Choosing moments to bound the energy of a seven-site cluster with 10 bonds in the attractive Hubbard model

The seven sites have one orbital each, and the 10 bonds are 1–2–3–4, 5–6, 1–3, 1–4, 2–4, 2–5, 3–5 and 5–7. The Hamiltonian is H = −t Σ hᵢⱼ + Σ εᵢnᵢ + U Σ nᵢ↑nᵢ↓, where hᵢⱼ = Σσ (c†ᵢσ cⱼσ + h.c.) hops along a bond. Here t = 1 and U = −2, so energies are in units of t. The site energy εᵢ is 1 on sites 2 and 3, and 0 elsewhere.

E₀ is the lowest energy of this finite lattice model with seven electrons. Which of 10 families of constraints raise a lower bound on it most cheaply?

Bounds are rounded outwards (lower ones down, upper ones up). Unless stated otherwise, gaps and percentages come from the printed numbers.

The one-electron levels are −2.943, −1.326, 0, 0.847, 1, 2 and 2.422, so seven free electrons leave an open shell, with one in the orbital at 0.847, at a total of −7.69. With the interaction, the best determinant found gives E₀ ≤ −12.0070, and a Lanczos vector of spin 1/2 over 1225 determinants gives E₀ ≤ −12.1722. Their difference, 0.1652, serves as the correlation energy.

A ground state chosen with total Sᶻ = ½ makes the matrix ⟨A†B⟩ positive semidefinite for A, B in any list of operators, and has ⟨A†(Σnᵢ − 7)⟩ = ⟨A†(Sᶻ − ½)⟩ = 0, so the least ⟨H⟩ under these conditions is a lower bound. The first list has 1, cᵢσ, nᵢ, nᵢ↑nᵢ↓, cᵢ↑cᵢ↓, the spins Sᵢ and their adjoints. Averaging over the eight permutations of the sites that preserve H leaves 120 unknown moments, and the bound is −13.6905, which up to rounding is the free value plus U for three pairs. No state has the optimal moments found. They make site 1 empty, single and double with probabilities p₀ = 0.571, p₁ = 0.107 and p₂ = 0.322, for which Cauchy–Schwarz limits √(⟨h₁₂⟩² + ⟨h₁₃⟩² + ⟨h₁₄⟩²) to √(8p₁)(√p₀ + √p₂) = 1.22, yet they have √(0.686² + 0.686² + 1.500²) = 1.79.

At site 1 the equations of motion are
  [c₁↑, H] = −c₂↑ − c₃↑ − c₄↑ − 2n₁↓c₁↑,
  [n₁↓c₁↑, H] = −2n₁↓c₁↑ − (n₁↓c₂↑ − S⁻₁c₂↓ + c†₂↓c₁↑c₁↓) − (n₁↓c₃↑ − S⁻₁c₃↓ + c†₃↓c₁↑c₁↓) − (n₁↓c₄↑ − S⁻₁c₄↓ + c†₄↓c₁↑c₁↓).
They suggest some of these 10 candidates, each taken together with adjoints, spin-rotated images and i ↔ j:
- Hubbard operators: nᵢ↓cᵢ↑ on the 7 sites
- hops: Σσ c†ᵢσ cⱼσ on the 10 bonds
- spin-flip hops: c†ᵢ↑cⱼ↓ on the 10 bonds
- spin-dressed electrons: Sᶻᵢcⱼ↑ + S⁻ᵢcⱼ↓ on the 10 bonds
- pair-dressed holes: c†ⱼ↓cᵢ↑cᵢ↓ on the 10 bonds
- spin-3/2 operators: S⁺ᵢcⱼ↓ on the 10 bonds
- spin-dressed Hubbard operators: Sᶻᵢ(nⱼ↓ − ½)cⱼ↑ + S⁻ᵢ(nⱼ↑ − ½)cⱼ↓ on the 10 bonds
- distant charge dressings: nᵢcₖ↑ on the 7 pairs i, k two bonds apart
- distant pair dressings: c†ₖ↓cᵢ↑cᵢ↓ on the 7 pairs i, k two bonds apart
- two-site density matrices: ρ ⪰ 0 on the 10 bonds

Each round tries every candidate left. The table gives the share of the remaining gap that it closes, and in brackets the moments that it adds. Of those that close at least 2% and a third of the round's largest share, the best per added moment is kept. A row ends when its family is kept. We stop after six rounds. Figures for sets whose bounds aren't printed use unrounded values.

candidate | round 1 | round 2 | round 3 | round 4 | round 5 | round 6
Hubbard operators | 87% (48) | 79% (22)
hops | 43% (92) | 14% (76) | 6% (76) | 23% (55)
spin-flip hops | 55% (150) | 22% (134) | 7% (134) | 14% (102) | 36% (98)
spin-dressed electrons | 58% (178) | 27% (152) | 46% (195) | 67% (258) | 64% (238) | 56% (220)
pair-dressed holes | 0% (144) | 35% (128) | 55% (180)
spin-3/2 operators | 3% (253) | 9% (230) | 22% (273) | 33% (331) | 41% (311) | 31% (279)
spin-dressed Hubbard operators | 9% (200) | 33% (174) | 27% (195) | 22% (312) | 23% (300) | 14% (287)
distant charge dressings | 0% (91) | 1% (91) | 23% (103) | 25% (180) | 26% (169) | 24% (158)
distant pair dressings | 0% (81) | 1% (81) | 32% (105) | 20% (193) | 30% (179) | 35% (165)
two-site density matrices | 59% (26)

round | added | moments | largest block | seconds for the kept set | E₀ ≥ | gap/correlation energy
1 | two-site density matrices | 146 | 11 | 0.09 | −12.7936 | 376%
2 | Hubbard operators | 168 | 11 | 0.09 | −12.3054 | 81%
3 | pair-dressed holes | 348 | 16 | 0.2 | −12.2321 | 36%
4 | hops | 403 | 19 | 0.2 | −12.2182 | 28%
5 | spin-flip hops | 501 | 27 | 0.3 | −12.2015 | 18%
6 | spin-dressed electrons | 721 | 27 | 0.7 | −12.1852 | 7.9%

The pair-dressed holes work together with the two-site density matrices: they raise the bound by under 0.001 in round 1, but by 0.216 in round 2. Once the two-site density matrices are in, the gain from spin-dressed electrons falls from 0.875 to 0.170. Leaving one family out of the final set multiplies its gap by 1.31 (two-site density matrices), 3.6 (Hubbard operators), 3.5 (pair-dressed holes), 1.39 (hops), 1.30 (spin-flip hops) and 2.3 (spin-dressed electrons).

Here are some uncertified moments of the optima found, beside the symmetry-averaged trial state's. Some spin correlations are left out.

moment | round 1 | round 2 | round 6 | trial state
⟨n₁⟩ | 0.972 | 0.840 | 0.754 | 0.741
⟨n₂⟩ | 0.444 | 0.421 | 0.426 | 0.425
⟨n₅⟩ | 1.121 | 1.147 | 1.170 | 1.173
⟨n₆⟩ | 1.524 | 1.666 | 1.735 | 1.748
⟨n₁↑n₁↓⟩ | 0.341 | 0.259 | 0.195 | 0.185
⟨n₂↑n₂↓⟩ | 0.112 | 0.068 | 0.062 | 0.060
⟨n₅↑n₅↓⟩ | 0.446 | 0.352 | 0.355 | 0.353
⟨n₆↑n₆↓⟩ | 0.660 | 0.729 | 0.755 | 0.760
⟨h₁₂⟩ | 0.697 | 0.721 | 0.718 | 0.719
⟨h₁₄⟩ | 1.079 | 1.221 | 1.375 | 1.407
⟨h₂₃⟩ | 0.851 | 0.826 | 0.839 | 0.841
⟨h₂₅⟩ | 0.860 | 0.746 | 0.769 | 0.767
⟨h₅₆⟩ | 0.948 | 0.900 | 0.827 | 0.819
⟨S₁·S₂⟩ | – | – | −0.041 | −0.042
⟨S₁·S₄⟩ | – | – | −0.129 | −0.136
⟨S₂·S₃⟩ | – | – | −0.057 | −0.057
⟨S₂·S₅⟩ | – | – | −0.040 | −0.040
⟨S₅·S₆⟩ | – | – | −0.037 | −0.034

With the multipliers checked in interval arithmetic, the families kept give −12.1852 ≤ E₀ ≤ −12.1722. For other values of U, here is the bracket with the first list and Hubbard operators, and the share of it that one more family closes.

U | −8 | 1 | 2 | 4 | 8 | 16
E₀ ≤ | −27.904 | −5.735 | −4.154 | −1.964 | −0.358 | 0.726
E₀ ≥ | −28.894 | −5.864 | −4.566 | −3.146 | −1.610 | −0.175
hops | 1% | 0% | 1% | 3% | 2% | 1%
spin-flip hops | 10% | 0% | 0% | 0% | 0% | 0%
spin-dressed electrons | 31% | 70% | 79% | 76% | 85% | 90%
pair-dressed holes | 45% | 29% | 11% | 9% | 8% | 7%
spin-3/2 operators | 17% | 2% | 2% | 1% | 0.4% | 0.4%
spin-dressed Hubbard operators | 21% | 22% | 21% | 20% | 35% | 74%
distant charge dressings | 9% | 18% | 4% | 1% | 0.5% | 0.1%
distant pair dressings | 9% | 24% | 5% | 1% | 0.3% | 0.1%
two-site density matrices | 46% | 29% | 27% | 26% | 32% | 39%